Ground-state conditions on ⟨XX + YY⟩ for the spin-1/2 XXZ model in a field on the simplex-decorated kagome lattice, J = (1, 1, 1, 1), Δ = 0.5, h = 1.5

Spins 1/2 with Pauli matrices X, Y, Z sit on the infinite kagome lattice with every site replaced by a fully connected group of sites, one for each of its bonds. Its 2D cell has twelve sites (A1 to A12), and A6(−1,1) is A6 shifted by (−1,1) cells. Each cell's 24 bonds form four symmetry classes:
class 1, J₁ = 1: A1–A3, A2–A5, A4–A8, A6–A12, A7–A10, A9–A11 (making dimers)
class 2, J₂ = 1: A1–A5, A2–A3, A4–A6, A7–A9, A8–A12, A10–A11 (making dimers)
class 3, J₃ = 1: A1–A2, A3–A5, A4–A12, A6–A8, A7–A11, A9–A10 (making dimers)
class 4, J₄ = 1: A1–A7, A2–A6(−1,1), A3–A4, A5–A9(0,1), A8–A10, A11–A12(−1,0) (making dimers)
H = Σ J (XᵢXⱼ + YᵢYⱼ + Δ ZᵢZⱼ) − h Σ Zᵢ counts each bond once, with Δ = 0.5 and h = 1.5. Bound t₄, the mean of ⟨XX + YY⟩ over the class-4 bonds, from both sides, for every periodic state that has the least energy per site, e.

Bounds and ranges are rounded outwards (lower ends down, upper ends up), and a tiny safety margin can shift even round values. Widths and percentages come from the printed numbers.

Let t₁, t₂, t₃, t₄ be the means of ⟨XX + YY⟩ over each class, z₁, z₂, z₃, z₄ those of ⟨ZZ⟩ over each class and m that of ⟨Z⟩ over the sites. Then e = 0.5 t₁ + 0.5 t₂ + 0.5 t₃ + 0.5 t₄ + 0.25 z₁ + 0.25 z₂ + 0.25 z₃ + 0.25 z₄ − 1.5 m. Averaged over spin rotations about z, a bond has ⟨XX⟩ = ⟨YY⟩ = t/2. A ground state is stationary, ⟨[H, O]⟩ = 0 for any local O. It is also stable, ⟨P†[H, P]⟩ ≥ 0, as no local operator P can lower its energy (Bratteli–Kishimoto–Robinson). Both conditions are linear in the state, so they survive averaging over symmetries.

Call A1 site 0 and its neighbours A3, A5, A2, A7 sites 1 to 4. Then
  [H, X₀]/2i = −1.5 Y₀ + 0.5 Y₀Z₁ + 0.5 Y₀Z₂ + 0.5 Y₀Z₃ + 0.5 Y₀Z₄ − Z₀Y₁ − Z₀Y₂ − Z₀Y₃ − Z₀Y₄
  [H, Y₀]/2i = 1.5 X₀ − 0.5 X₀Z₁ − 0.5 X₀Z₂ − 0.5 X₀Z₃ − 0.5 X₀Z₄ + Z₀X₁ + Z₀X₂ + Z₀X₃ + Z₀X₄
For P = aX₀ + ibY₀, stability reads a²(1.5 m − 0.5 z₁ − 0.5 z₂ − 0.5 z₃ − 0.5 z₄ − 0.5 t₁ − 0.5 t₂ − 0.5 t₃ − 0.5 t₄) + 2ab(−1.5 + 2m) + b²(1.5 m − 0.5 z₁ − 0.5 z₂ − 0.5 z₃ − 0.5 z₄ − 0.5 t₁ − 0.5 t₂ − 0.5 t₃ − 0.5 t₄) ≥ 0 for all real a and b. In particular a = ±b gives 7m − z₁ − z₂ − z₃ − z₄ − t₁ − t₂ − t₃ − t₄ − 3 ≥ 0 and −m − z₁ − z₂ − z₃ − z₄ − t₁ − t₂ − t₃ − t₄ + 3 ≥ 0.

Any state bounds e from above. These repeat a unit along the given cell vectors, perhaps with commuting or disjoint gates on top, so that interval arithmetic can evaluate them on the infinite lattice.
optimized unit | repeated by | e ≤
twelve unentangled spins | (1,0) (0,1) | −1.2812
twelve spins with 24 commuting gates exp(−iθSᶻSᶻ), one a bond, in local axes | (1,0) (0,1) | −1.6176
two 12-site clusters | (1,0) (1,−2) | −1.6352
two 12-site clusters joined by six 4-site gates | (1,0) (1,−2) | −1.7132

The matrix ⟨P†Q⟩ over any list of operators is positive semidefinite in every state. A ground state averaged over symmetries keeps its energy, so entries can be equated under translations and 12 point operations, and many vanish or coincide by spin symmetries and time reversal. Optimizing over the remaining entries, or moments, is a semidefinite program, whose dual certificate is verified in interval arithmetic. The list is centred on A1, with 1 included, and reach is the sum of an operator's sites' distances from the centre, in bonds. This positivity uses X, Y, Z to reach 3 (66); H's own bond strings to reach 4 (48); other Pauli strings on bonds to reach 3 (78); products of spins two steps apart to reach 2 (81). Stability uses X, Y, Z to reach 2 (33); bond strings to reach 1 (36). The equations come from those short products O of two listed operators whose commutator needs no new moment. Each row minimizes and maximizes t₄, and also e where no trial energy is assumed.
row | constraints | moments | equations | t₄ | width, of the possible 4 | e | seconds for t₄
1 | positivity, and e at most the unentangled state's | 1413 | 0 | −2.000 to 0.241 | 56% | ≥ −1.8574 | 4
2 | positivity, and e at most the best trial state's | 1413 | 0 | −1.721 to −0.702 | 25% | ≥ −1.8574 | 5
3 | positivity and stationarity, with no trial state | 1413 | 69 | −1.880 to 1.883 | 94% | −1.8496 to 2.6036 | 4
4 | row 3, and stability for P on one site | 1413 | 69 | −1.880 to 0.966 | 71% | −1.8496 to −0.5624 | 5
5 | row 3, and stability for sums of one-site operators | 1413 | 69 | −1.874 to 0.001 | 47% | −1.8496 to −0.6432 | 4
6 | row 5, with bond strings in those sums | 1413 | 69 | −1.725 to −0.045 | 42% | −1.8493 to −1.1022 | 5
7 | row 6 without stationarity | 1413 | 0 | −1.732 to −0.039 | 42% | −1.8566 to −1.0996 | 4
8 | row 6, and e at most the best trial state's | 1413 | 69 | −1.659 to −0.858 | 20% | ≥ −1.8493 | 5
9 | row 8 with longer lists | 3589 | 202 | −1.621 to −0.891 | 18% | ≥ −1.8380 | 52

Row 9 takes X, Y, Z to reach 4 (102); three-spin products to reach 2 (162) for positivity and X, Y, Z to reach 3 (66); bond strings to reach 2 (63) for stability. The trial energy alone (row 2) leaves a window of 1.019, stability and stationarity alone (row 6) leave 1.68, and together (row 8) they leave 0.801. With no wavefunction at all, the conditions prove e ≤ −1.1022, which is weaker than even the unentangled state.

The rows' certificates aren't printed. Row 9 gives the best lower bound on e, and a trial state the best upper one. So −1.8380 ≤ e ≤ −1.7132, which is 0.4320 to 0.5568 below the unentangled state's −1.2812. Diagonalizing 12 sites with periods (1,0) (0,1) gives an uncertified −1.7700.
The result is −1.621 ≤ t₄ ≤ −0.891, from row 9. The unentangled state has −0.859, which is ruled out, and the best trial state has −1.185. Row 8 also bounds other symmetry-averaged means:
mean | proved range
t₁ | −1.379 to 0.710
t₂ | −1.430 to 0.810
t₃ | −1.430 to 0.810
XX on A1–A4 (2 steps apart) | −0.265 to 0.482
XX on A1–A11 (2 steps apart) | −0.391 to 0.484
XX on A1–A8 (3 steps apart) | −0.545 to 0.479

At other fields, row 6 needs no trial state to give:
h | t₄ | e | width of e's range, relative to its lower end
0.5 | −1.878 to 0.001 | −1.7393 to −0.8044 | 54%
1 | −1.859 to 0.001 | −1.7732 to −0.9244 | 48%
2 | −1.523 to −0.130 | −1.9719 to −1.3321 | 32%
2.5 | −1.340 to −0.219 | −2.1425 to −1.6468 | 23%
3.5 | −0.939 to −0.120 | −2.6380 to −2.5006 | 5.2%